A correlation in the repulsive lattice gas on the bilayer square lattice

The infinite bilayer square lattice has sites A and B in each cell (x,y). The bonds are A–A(1,0), A–A(0,1), A–B, B–B(1,0), B–B(0,1) and their translates, where a bare letter means cell 0. Each site holds n = 0 or 1 particles. The Boltzmann weight has a factor (2/3)^(nᵢnⱼ) for each bond. Bound ⟨nᵢnⱼ⟩ on sites B and B(0,1), averaged over the lattice's symmetries, in any periodic Gibbs state.

Bounds are rounded outwards (lower ones down, upper ones up), and the gaps between them come from the printed numbers.

Averaging over lattice symmetries keeps a state Gibbs. In a Gibbs state any finite set of free sites has Boltzmann probabilities given its boundary (the Dobrushin–Lanford–Ruelle equations), but the boundary's distribution is unknown. So any quantity's average lies between its least and greatest conditional mean, and terms that average to zero by symmetry may be added to it first. The tables give these conditional means, with one boundary state for each distinct row of means, and in each ⟨X⟩ is the wanted average.

Let site 0 = A be free, with the boundary 1 = A(1,0), 2 = A(−1,0), 3 = A(0,1), 4 = A(0,−1), 5 = B. Take X = (n₀n₁ + n₀n₂ + n₀n₃ + n₀n₄)/4, Y = n₀, V = (n₁ + n₂ + n₃ + n₄)/4 and W = (n₁ + n₂ + n₃ + n₄ + n₅)/5. By symmetry ⟨Y⟩ = ⟨V⟩ and ⟨Y⟩ = ⟨W⟩.
boundary | odds 0:1 | X | Y | V | W | X + (1/7)(Y − V) − (1/17)(Y − W) | X + (4/13)(Y − V) − (3/17)(Y − W)
00000 | 1:1 | 0 | 1/2 | 0 | 0 | 5/119 | 0.066
00001 | 3:2 | 0 | 2/5 | 0 | 1/5 | 0.045 | 0.088
00010 | 3:2 | 1/10 | 2/5 | 1/4 | 1/5 | 0.110 | 0.1109
00011 | 9:4 | 1/13 | 4/13 | 1/4 | 2/5 | 0.091 | 0.1110
00110 | 9:4 | 2/13 | 4/13 | 1/2 | 2/5 | 0.132 | 0.1110
00111 | 27:8 | 4/35 | 8/35 | 1/2 | 3/5 | 0.097 | 0.096
01110 | 27:8 | 6/35 | 8/35 | 3/4 | 3/5 | 0.119 | 0.077
01111 | 81:16 | 12/97 | 16/97 | 3/4 | 4/5 | 0.077 | 0.056
11110 | 81:16 | 16/97 | 16/97 | 1 | 4/5 | 0.083 | 0.020
11111 | 243:32 | 32/275 | 32/275 | 1 | 1 | 0.0421 | 0.0004
X + (1/7)(Y − V) − (1/17)(Y − W) is least at 00000, so ⟨X⟩ ≥ 5/119. X + (4/13)(Y − V) − (3/17)(Y − W) is greatest at 00011 and 00110, so ⟨X⟩ ≤ 0.1110.

Let sites 0 = A and 1 = A(0,1) be free, with the boundary 2 = A(1,0), 3 = A(−1,0), 4 = A(0,−1), 5 = B, 6 = A(1,1), 7 = A(−1,1), 8 = A(0,2), 9 = B(0,1). Take X = n₀n₁, Y = (n₀ + n₁)/2, V = (n₂ + n₃ + n₄ + n₅ + n₆ + n₇ + n₈ + n₉)/8 and W = (n₂n₆ + n₃n₇)/2. By symmetry ⟨Y⟩ = ⟨V⟩ and ⟨X⟩ = ⟨W⟩.
boundary | odds 00:01:10:11 | X | Y | V | W | X − (5/27)(Y − V) + (1/85)(X − W) | X − (7/46)(Y − V) + (1/34)(X − W)
00000000 | 3:3:3:2 | 2/11 | 5/11 | 0 | 0 | 0.100 | 1015/8602
00000001 | 9:6:9:4 | 1/7 | 23/56 | 1/8 | 0 | 0.092 | 0.104
00000011 | 27:12:27:8 | 4/37 | 55/148 | 1/4 | 0 | 0.087 | 0.093
00000111 | 81:24:81:16 | 8/101 | 137/404 | 3/8 | 0 | 0.087 | 0.087
00001111 | 243:48:243:32 | 16/283 | 0.314 | 1/2 | 0 | 0.092 | 0.087
00010001 | 27:18:18:8 | 8/71 | 26/71 | 1/4 | 0 | 0.092 | 0.098
00010011 | 81:36:54:16 | 16/187 | 61/187 | 3/8 | 0 | 0.096 | 0.096
00010111 | 243:72:162:32 | 32/509 | 149/509 | 1/2 | 0 | 0.102 | 0.096
00011111 | 729:144:486:64 | 64/1423 | 0.266 | 5/8 | 0 | 0.112 | 0.101
00110011 | 243:108:108:32 | 32/491 | 140/491 | 1/2 | 0 | 0.106 | 0.100
00110111 | 729:216:324:64 | 64/1333 | 0.251 | 5/8 | 0 | 0.118 | 0.106
00111111 | 2187:432:972:128 | 0.0344 | 0.2232 | 3/4 | 0 | 0.132 | 0.116
01000100 | 27:18:18:8 | 8/71 | 26/71 | 1/4 | 1/2 | 53/612 | 0.084
01000101 | 81:36:54:16 | 16/187 | 61/187 | 3/8 | 1/2 | 0.090 | 0.081
01000111 | 243:72:162:32 | 32/509 | 149/509 | 1/2 | 1/2 | 0.096 | 0.082
01001111 | 729:144:486:64 | 64/1423 | 0.266 | 5/8 | 1/2 | 0.106 | 0.086
01010101 | 243:108:108:32 | 32/491 | 140/491 | 1/2 | 1/2 | 0.100 | 0.085
01010111 | 729:216:324:64 | 64/1333 | 0.251 | 5/8 | 1/2 | 0.112 | 0.092
01011111 | 2187:432:972:128 | 0.0344 | 0.2232 | 3/4 | 1/2 | 0.126 | 0.101
01110111 | 2187:648:648:128 | 0.035 | 0.215 | 3/4 | 1/2 | 0.129 | 0.103
01111011 | 2187:648:648:128 | 0.0354 | 0.2149 | 3/4 | 0 | 0.135 | 0.1179
01111111 | 6561:1296:1944:256 | 0.025 | 0.187 | 7/8 | 1/2 | 0.147 | 0.116
11001100 | 243:108:108:32 | 32/491 | 140/491 | 1/2 | 1 | 0.094 | 0.070
11001101 | 729:216:324:64 | 64/1333 | 0.251 | 5/8 | 1 | 0.106 | 0.077
11001111 | 2187:432:972:128 | 0.0344 | 0.2232 | 3/4 | 1 | 0.121 | 0.086
11011101 | 2187:648:648:128 | 0.03545 | 0.21490 | 3/4 | 1 | 0.123 | 0.089
11011111 | 6561:1296:1944:256 | 0.02545 | 0.18654 | 7/8 | 1 | 0.141 | 0.102
11111111 | 19683:3888:3888:512 | 0.0183 | 0.1573 | 1 | 1 | 0.163 | 0.1177
X − (5/27)(Y − V) + (1/85)(X − W) is least at 01000100, so ⟨X⟩ ≥ 53/612. X − (7/46)(Y − V) + (1/34)(X − W) is greatest at 00000000, so ⟨X⟩ ≤ 1015/8602.

Using every such identity gives a linear program for the boundary states' probabilities. Each row below adds one set of free sites, which replaces any that it contains. Gaps are relative to |⟨nᵢnⱼ⟩|, which is 0.0953 at the last row's midpoint.
region added | unknowns | ⟨nᵢnⱼ⟩ ≥ | ⟨nᵢnⱼ⟩ ≤ | gap | time
each single site | 12 | 0.042 | 0.111 | 72% | <0.01 s
A, A(0,1) | 88 | 0.089 | 0.101 | 13% | 0.02 s
A, B | 122 | 0.090 | 0.101 | 12% | 0.04 s
A, A(1,0), A(0,1) | 578 | 0.0934 | 0.0980 | 4.8% | 0.4 s
A, B, A(0,1) | 1,120 | 0.0938 | 0.0975 | 3.9% | 3 s
A, B, A(1,0), A(0,1) | 1,056 | 0.0940 | 0.0974 | 3.6% | 2 s
A(1,−1), A, A(1,0), B(1,0), A(2,0), A(1,1) | 618 | 0.0940 | 0.0966 | 2.7% | 1 s

In row 3, the range is [0.018, 0.182] from one region and its own symmetries alone, [0.085, 0.125] with identities between single sites and [0.089, 0.101] with those between pairs. With the weight (2/3)^(nᵢnⱼ) changed to w^(nᵢnⱼ), row 3 gives [0.019, 0.039] at w = 1/3, [0.046, 0.064] at w = 1/2, [0.139, 0.145] at w = 4/5 and [0.175, 0.178] at w = 7/8.